Quantum energy of scalar vibrations on the PtS net at T = 1/8

The infinite PtS net has sites A, B, C and D in each cell (r₁,r₂,r₃). The bonds are A–B, A–B(−1,0,0), A–D(0,0,−1), A–D(−1,0,−1), B–C, B–C(0,−1,0), C–D, C–D(0,1,0) and their translates, where a bare letter means cell 0. Each site has one displacement u, with mass 1 on A, C and 2 on B, D. Bonds have energy ½κ(u − u′)², with κ = 1 on every bond. With ħ and Boltzmann's constant 1, bound W, the excess of the quantum over the classical mean energy per mode.

Bounds are rounded outwards (lower ones down, upper ones up), and the gaps between them come from the printed numbers.

W is the mean of g = T(y coth y − 1), y = 4√x, over the eigenvalues x = ω² of D, the matrix of force constants with each row divided by the mass of its site. As a sum of 2Tx/(x + ν²) over Matsubara frequencies ν, g(x) has derivatives of alternating sign. The absolute entries of D map the site weights (2, 1, 2, 1) to (12, 6, 12, 6), at most 6 times as much, so x ≤ 6.

Each of the two sites A and C has four springs to mass 2, so Dᵢᵢ = 4 and (D²)ᵢᵢ = 4² + 4×1/2 = 18.
Each of the two sites B and D has four springs to mass 1, so Dᵢᵢ = 2 and (D²)ᵢᵢ = 2² + 4×1/2 = 6.

For k = 0, 1, …, the moments mₖ = ⟨xᵏ⟩ begin 1, 3, 12, 54, 256, 1248, 6198, 31230. The means of (6 − x)xᵏ begin 3, 6, 18, 68, 288, 1290.

A Gauss, Radau or Lobatto rule replaces the spectrum by a few weighted nodes with the same moments up to order K, fixing none, one or both ends of x's range as nodes. The others are the roots of a polynomial that is orthogonal under the weight which vanishes at those ends. The rule integrates a Hermite interpolant of g, whose remainder has one sign, so rules with a node at 0 give lower bounds and the others upper bounds.
K = 1: Lobatto gives (1/2) g(0) + (1/2) g(6), so W ≥ 0.549.
   Gauss gives g(3), so W ≤ 0.742.
K = 2: Radau gives (1/4) g(0) + (3/4) g(4), so W ≥ 0.656.
   Radau gives (3/4) g(2) + (1/4) g(6) ≈ 0.437 + 0.275, so W ≤ 0.712.
K = 3: Lobatto gives (1/6) g(0) + (2/3) g(3) + (1/6) g(6) ≈ 0 + 0.494 + 0.183, so W ≥ 0.677.
   Gauss, from the roots of x² − 6x + 6, gives 0.5000 g(3 − √3) + 0.5000 g(3 + √3) ≈ 0.2191 + 0.4813, so W ≤ 0.701.
K = 4: Radau, from the roots of 3x² − 20x + 26, gives (1/13) g(0) + 0.48614 g((10 − √22)/3) + 0.43694 g((10 + √22)/3) ≈ 0 + 0.2626 + 0.4288, so W ≥ 0.6914.
   Radau, from the roots of 3x² − 16x + 14, gives 0.43694 g((8 − √22)/3) + 0.48614 g((8 + √22)/3) + (1/13) g(6) ≈ 0.1750 + 0.4392 + 0.0846, so W ≤ 0.6988.
K = 5: Lobatto, from the roots of 3x² − 18x + 20, gives (1/20) g(0) + 0.4500 g((9 − √21)/3) + 0.4500 g((9 + √21)/3) + (1/20) g(6) ≈ 0 + 0.2168 + 0.4225 + 0.0550, so W ≥ 0.6943.
   Gauss, from the roots of 3x³ − 27x² + 68x − 42, gives 0.346154 g((9 − √39)/3) + (4/13) g(3) + 0.34615 g((9 + √39)/3) ≈ 0.12275 + 0.22801 + 0.34689, so W ≤ 0.6977.
K = 6: Radau, from the roots of 42x³ − 435x² + 1332x − 1082, gives (19/541) g(0) + 0.41143 g(1.284) + 0.30391 g(3.818) + 0.24954 g(5.255) ≈ 0 + 0.1817 + 0.2589 + 0.2548, so W ≥ 0.6954.
   Radau, from the roots of 42x³ − 321x² + 648x − 322, gives 0.24954 g(0.74515) + 0.30391 g(2.1816) + 0.41143 g(4.7161) + (19/541) g(6) ≈ 0.07673 + 0.18646 + 0.39531 + 0.03862, so W ≤ 0.6972.

Gaps are relative to the last row's midpoint, W ≈ 0.697, and some odd K are skipped.
K | W ≥ | W ≤ | gap/W
6 | 0.6954 | 0.6972 | 0.26%
7 | 0.69596 | 0.69681 | 0.12%
8 | 0.69642 | 0.69675 | 0.047%
10 | 0.696575 | 0.696659 | 0.012%
12 | 0.696613 | 0.696634 | 0.0030%
14 | 0.6966222 | 0.6966276 | 0.00077%
16 | 0.6966246 | 0.6966260 | 0.00020%
These rules and 16 exact moments took 0.2 s. The Wigner–Kirkwood series begins 2 − 128/15 + 2048/35 − 2097152/4725 ≈ −391.9, with growing terms. At K = 8, knowing only x ≤ 12 gives W ≤ 0.69678, and having no ceiling W ≤ 0.69681, which multiply the gap by 1.1 and 1.2.

The derivatives of √x and ln x alternate too, so the K = 16 rules put the zero-point energy per mode at 0.82093 ≤ ⟨ω⟩/2 ≤ 0.82114. For the classical free energy T⟨ln(ω/T)⟩ they give only the upper bound 0.3133, since the lower rule has a node at ω = 0.